A one-dimensional cluster ABCD with contact forces

The real line holds one particle A of mass 1, one particle B of mass 1, one particle C of mass 3 and a fixed centre D. H = Σpᵢ²/2mᵢ + Σgᵢⱼδ(xᵢ − xⱼ) over six pairs (ħ = 1), where g(AB) = −2, g(AC) = −3, g(AD) = 1, g(BC) = 0, g(BD) = −2 and g(CD) = −2. Is ABCD stable, and where is the bottom E of its spectrum?

Decimal bounds, including those on the margin of stability, are rounded outwards (lower ones down, upper ones up). Percentages come from the printed bounds.

A pair of reduced mass μ has the cusp exp(−κ|x|), with κ = −μg: κ(AB) = 2 × 1/2 = 1, κ(AC) = 3 × 3/4 = 9/4, κ(AD) = −1 × 1 = −1, κ(BC) = 0 × 3/4 = 0, κ(BD) = 2 × 1 = 2 and κ(CD) = 2 × 3 = 6. So AB is bound at −½ × 1 × 2 = −1, AC is bound at −½ × 9/4 × 3 = −27/8, BD is bound at −½ × 2 × 2 = −2 and CD is bound at −½ × 6 × 2 = −6.

Share each particle's kinetic energy equally among its attractive pairs (two for A, two for B, two for C), which then have reduced masses μ(AB) = 1, μ(AC) = 3/2, μ(BD) = 2 and μ(CD) = 6. Dropping the AD repulsion leaves E ≥ −Σμg²/2 = −99/4 = −24.7500.

Barta: E is at least the least Hψ/ψ of any positive ψ. The product ψ of the six cusps cancels every δ, and decays in each gap at the rate a = Σκ of the pairs spanning it. With vᵢ = −∂ᵢ ln ψ/mᵢ, the twelve orderings up to reflection have
ordering | a | v | Hψ/ψ = −Σ½mv² | probability
ABCD | 9/4, 13/4, 7 | −9/4, −1, −5/4, 0 | −43/8 | 0.1482
ABDC | 9/4, 13/4, 33/4 | −9/4, −1, 0, 11/4 | −115/8 | 0.1257
ACBD | 9/4, 6, 7 | −9/4, −5/4, −1, 0 | −43/8 | 0.0803
ACDB | 9/4, 6, 3 | −9/4, −5/4, 0, 3 | −75/8 | 0.1873
ADBC | 9/4, 45/4, 33/4 | −9/4, 0, 3, 11/4 | −147/8 | 0.0363
ADCB | 9/4, 45/4, 3 | −9/4, 0, 11/4, 3 | −147/8 | 0.0999
BACD | 3, 13/4, 7 | −3, −1/4, −5/4, 0 | −55/8 | 0.1112
BADC | 3, 13/4, 33/4 | −3, −1/4, 0, 11/4 | −127/8 | 0.0943
BCAD | 3, 45/4, 7 | −3, −11/4, 17/4, 0 | −199/8 | 0.0321
BDAC | 3, 6, 33/4 | −3, 0, −9/4, 11/4 | −147/8 | 0.0511
CABD | 33/4, 6, 7 | −11/4, 9/4, −1, 0 | −115/8 | 0.0219
CBAD | 33/4, 45/4, 7 | −11/4, −3, 17/4, 0 | −199/8 | 0.0117
The least value, in BCAD and CBAD, proves E ≥ −199/8 = −24.8750. The probabilities go as 1/Πa, and averaging with their unrounded values gives E ≤ −15897/1336 ≤ −11.8989.

The v need not be a gradient. Squaring ∂ᵢ + mᵢvᵢ proves E ≥ −max Σ½mv² whenever the separation speeds of two neighbours, before and after their exchange, add up to at least −2g: 4 for AB, 6 for AC, −2 for AD, 0 for BC, 4 for BD and 4 for CD. The centre D keeps v = 0. The optimum rounds to this, with v reversed and negated in mirror images.
ordering | v | Σ½mv²
ABCD | −3.92, −1.45, −1.7, 0 | 13.06945
ABDC | −2.85, −1.45, 0, 2.3 | 13.0475
ACBD | −4.26, −1.48, −1.23, 0 | 13.11585
ACDB | −3.23, −1.63, 0, 2.77 | 13.03825
ADBC | −1.73, 0, 2.55, 2.35 | 13.03145
ADCB | −1.64, 0, 2.37, 2.57 | 13.0726
BACD | −3.74, −2.21, −1.55, 0 | 13.0396
BADC | −2.84, −0.24, 0, 2.45 | 13.06535
BCAD | −2.05, −1.7, 3.64, 0 | 13.06105
BDAC | −2.66, 0, −2.24, 2.16 | 13.045
CABD | −2.83, 0.39, −1.34, 0 | 12.9872
CBAD | −1.65, −2, 3.73, 0 | 13.0402
In ACDB, for instance, AC has 1.6 + 4.4 = 6 with CADB, CD has 1.63 + 2.37 = 4 with ADCB and DB has 2.77 + 1.23 = 4 with ACBD. Hence E ≥ −13.11585.

For an upper bound, let the rate in a gap depend freely on the two groups that it separates: a = 2.8 for A–BCD, 2.9 for B–ACD, 7.7 for C–ABD, 8.1 for D–ABC, 4 for AB–CD, 6.7 for AC–BD and 10.5 for AD–BC.
ordering | probability, rounded to sum to 1 | v | Σ½mv² | contacts Σga
ABCD | 0.1100 | −2.8, −1.2, −41/30, 0 | 7.442 | −5.6 − 16.2 = −21.8
ABDC | 0.1157 | −2.8, −1.2, 0, 77/30 | 14.52 | −5.6 − 8 − 15.4 = −29
ACBD | 0.0657 | −2.8, −1.3, −1.4, 0 | 7.435 | −8.4 − 16.2 = −24.6
ACDB | 0.1834 | −2.8, −1.3, 0, 2.9 | 10.66 | −8.4 − 13.4 − 5.8 = −27.6
ADBC | 0.0441 | −2.8, 0, 2.8, 77/30 | 17.72 | 2.8 − 21 = −18.2
ADCB | 0.1170 | −2.8, 0, 38/15, 2.9 | 17.75 | 2.8 − 21 = −18.2
BACD | 0.1062 | −2.9, −1.1, −41/30, 0 | 7.612 | −5.8 − 12 − 16.2 = −34
BADC | 0.1117 | −2.9, −1.1, 0, 77/30 | 14.69 | −5.8 + 4 − 15.4 = −17.2
BCAD | 0.0404 | −2.9, −38/15, 2.4, 0 | 16.71 | −31.5 + 8.1 = −23.4
BDAC | 0.0667 | −2.9, 0, −1, 77/30 | 14.59 | −5.8 + 6.7 − 23.1 = −22.2
CABD | 0.0239 | −77/30, 1, −1.4, 0 | 11.36 | −23.1 − 13.4 − 16.2 = −52.7
CBAD | 0.0152 | −77/30, −2.8, 2.4, 0 | 16.68 | −21 + 8.1 = −12.9
The unrounded entries give E ≤ −12.3518, and sums of 3, 8 and 24 such functions give −12.4607, −12.5631 and −12.6036 (1.0 s).

Against E ≤ −12.6036, relative gaps are 96% for shared kinetic energy, 97% for Barta and 3.6% for the unrounded v, whose bound is −13.0541 (70 ms). Dropping the AD repulsion lowers that to −14.830. Uncertified, the optimum's multipliers (and the trial state) give probability 0.169 (0.182) to ACDB, 0.142 (0.136) to ADCB and 0.116 (0.124) to ABDC, the trial state's three likeliest orderings, while ⟨δ⟩ is 1.64 (1.60) for AB, 2.45 (2.29) for AC, 1.36 (1.70) for AD, 1.82 (1.82) for BC, 2.38 (2.39) for BD and 6.05 (6.02) for CD.

The same bound on the fragments gives thresholds of at least −8.6665 for B + ACD, −8 for A + BCD, −7 for AB + CD, −43/8 for AC + BD, at least −4.7565 for D + ABC, at least −3.1050 for C + ABD and 0 for AD + BC. So ABCD is stable, by at least 3.9371, or about 31% of |E|.